Seven protons in the 0h11/2 shell with a Gaussian force: bounds on the lowest I = 27/2 level

Seven protons occupy one j = 11/2 orbit, a finite basis of 12 states, as in the simplest model of ¹⁵³Lu on a ¹⁴⁶Gd core. In MeV,
H = −2 n₀ − 1.26 n₂ − 0.5 n₄ − 0.06 n₆ + 0.28 n₈ + 0.79 n₁₀,
where n_J counts the pairs of angular momentum J = 0, 2, …, 10. The pair energies come, scaled and rounded, from an attraction ∝ exp(−r²/μ²) in even partial waves, and a repulsion half as strong in odd ones, with μ = 1.5 in units of the oscillator length. Bound E, the lowest of the two levels with total spin I = 27/2.

Bounds are rounded outwards (lower ones down, upper ones up), and the certificate's collected terms down. Gaps and percentages come from the printed numbers.

⟨H⟩ depends only on the mean n_J ≥ 0, so minimizing it under any conditions that every state obeys bounds E from below. There are 7·6/2 = 21 pairs, so E ≥ 21·(−2) = −42. Written as a sum over pairs, I² fixes X = 6 n₂ + 20 n₄ + 42 n₆ + 72 n₈ + 110 n₁₀ at I(I + 1) + 7·5·j(j + 1) = 783/4 + 5005/4 = 1447. These sum rules give −5.30, at n₀ ≈ 7.85 and n₁₀ ≈ 13.15.

The square of the rank-k multipole operator (k = 2, …, 11) can't be negative. Recoupled into pairs, it is G_k = 7 + 2 Σ R_k(J) n_J ≥ 0, with R_k(J) = −12{11/2 11/2 J; 11/2 11/2 k} (a 6j symbol). The five holes form pairs too. In a channel of w = 2J + 1 states, reordering the operators counts h_J = n_J + w(1 − 2·7/12) ≥ 0 of them, so n₀ ≥ 1/6, n₂ ≥ 5/6, n₄ ≥ 3/2, n₆ ≥ 13/6, n₈ ≥ 17/6 and n₁₀ ≥ 7/2. With v particles unpaired (the seniority), the quasi-spin Casimir gives n₀ = (7 − v)(7 − v)/24. The levels divide into 1 with v = 3 and 1 with v = 5, so n₀ ≤ 2/3.

Of these 17 inequalities the minimum violates ten. Each step imposes the violated one that raises the bound most. Only the closest runners-up are named, and bounds come from the unrounded minima.
1. G₃ = 7 − (6006 n₀ + 3198 n₂ − 1058 n₄ − 2730 n₆ + 294 n₈ + 2574 n₁₀)/3003 is −20.0 there. Imposing G₃ ≥ 0 gives E ≥ 1.76, at n₀ ≈ 2.85, n₆ ≈ 8.07 and n₁₀ ≈ 10.07. In its place, G₁₁ (which was −8.7) would give 0.43, G₅ (which was −17) would give 0.00 and n₀ ≤ 2/3 would give −0.84.
2. Imposing n₀ ≤ 2/3 gives E ≥ 2.60, at n₀ = 2/3, n₂ ≈ 3.01, n₆ ≈ 7.01 and n₁₀ ≈ 10.31. In its place, G₉ (which was −5.0) would give 2.31, G₅ (which was −11) would give 2.22 and n₄ ≥ 3/2 would give 2.11.
3. Imposing n₄ ≥ 3/2 gives E ≥ 2.79, at n₀ = 2/3, n₂ ≈ 2.43, n₄ = 3/2, n₆ ≈ 5.92 and n₁₀ ≈ 10.49. In its place, G₅ (which was −5.9) would give 2.75.
4. G₅ = 7 − (14586 n₀ − 102 n₂ − 5695 n₄ + 4953 n₆ − 2445 n₈ + 4851 n₁₀)/7293 is −4.1 there. Imposing G₅ ≥ 0 gives E ≥ 2.89, at n₀ = 2/3, n₂ ≈ 2.09, n₄ = 3/2, n₆ ≈ 4.02, n₈ ≈ 4.33 and n₁₀ ≈ 8.40. In its place, n₈ ≥ 17/6 would give 2.85.
Now all 17 hold. For a certificate, subtract the conditions with rounded multipliers, collect terms, and give all 21 pairs the lowest coefficient:
H ≥ H − 0.2638 G₃ − 0.3271 (2/3 − n₀) − 0.09618 h₄ − 0.02488 G₅ − 0.01935 (X − 1447)
≥ 25.9048 − 1.0956 n₀ − 1.0956 n₂ − 1.0956 n₄ − 1.0957 n₆ − 1.0958 n₈ − 1.0959 n₁₀
≥ 25.9048 − 21·1.0959 ≥ 2.89.
Leaving out one group at a time, the linear program falls to 1.63 without the odd-rank G_k, to 2.63 without seniority and to 2.75 without the hole pairs, and can spare the even-rank G_k.

Trial states in this sector bound E from above. One of greatest G₂, with n_J ≈ 0.59, 1.25, 2.69, 3.44, 5.08, 7.96, gives E ≤ 3.42. The best I = 27/2 vector in 5 determinants (6 ms), with n_J ≈ 0.66, 1.42, 2.11, 3.52, 5.61, 7.68, gives E ≤ 3.256. (The state of seniority 3 does as well, to two decimals.) The best vector's excess of 0.366 MeV over 2.89 comes from the certificate's terms (multiplier times value in the unrounded state), led by 0.2638·0.977 for G₃ (70%), 0.09618·0.610 for h₄ (16%) and 0.02488·1.73 for G₅ (12%). The other 2% is rounding and smaller terms.

For O of the form a†a†a† (T1) or a†a†a (T2), the three-body terms of O†O + OO† ≥ 0 cancel, which leaves 28 matrix conditions on the n_J, of size ≤ 6. Step 4 violates ten, above all T2 at rank 5/2. That one implies −132 n₀ − 50 n₂ + 179 n₄ − 7 n₆ + 71 n₈ − 70 n₁₀ ≥ 0, where step 4 has −233, and this cut alone gives 2.94. With all 28, a minimum (uncertified) has n_J ≈ 0.67, 1.50, 2.07, 3.51, 5.51, 7.75.
conditions | E ≥ | gap | time
sum rules | −5.30 | 307% | <1 ms
linear program | 2.89 | 13% | 1 ms
+ T1 | 2.97 | 10% | 20 ms
+ T2 | 3.203 | 1.9% | 40 ms
Gaps to the upper bound are shares of the 2.79 MeV spread of the pair energies. So 3.203 ≤ E ≤ 3.256 MeV, with the lower bound from the T2 row, whose own certificate isn't printed.

Nearby spins have these numbers of levels, two lower bounds and upper bound.
I | levels | linear program | + T1, T2 | E ≤
19/2 | 4 | 1.03 | 1.35 | 1.79
21/2 | 3 | 1.44 | 1.75 | 2.38
23/2 | 3 | 1.88 | 2.20 | 2.59
25/2 | 2 | 2.53 | 2.93 | 3.34
27/2 | 2 | 2.89 | 3.20 | 3.26
29/2 | 1 | 3.61 | 4.01 | 4.63
31/2 | 1 | 4.21 | 4.61 | 4.70
35/2 | 1 | 5.53 | 5.95 | 6.03
A further trial vector, of unrestricted spin, puts the ground state at or below −0.07. Run on all 17 possible spins, listed or not, the linear program leaves I ≤ 11/2 for it, the least bound among the rest being 0.05 at I = 13/2. Adding T1 and T2 leaves I = 1/2, 3/2, 5/2, 7/2 or 11/2, the least bound among the rest being −0.06 at I = 9/2.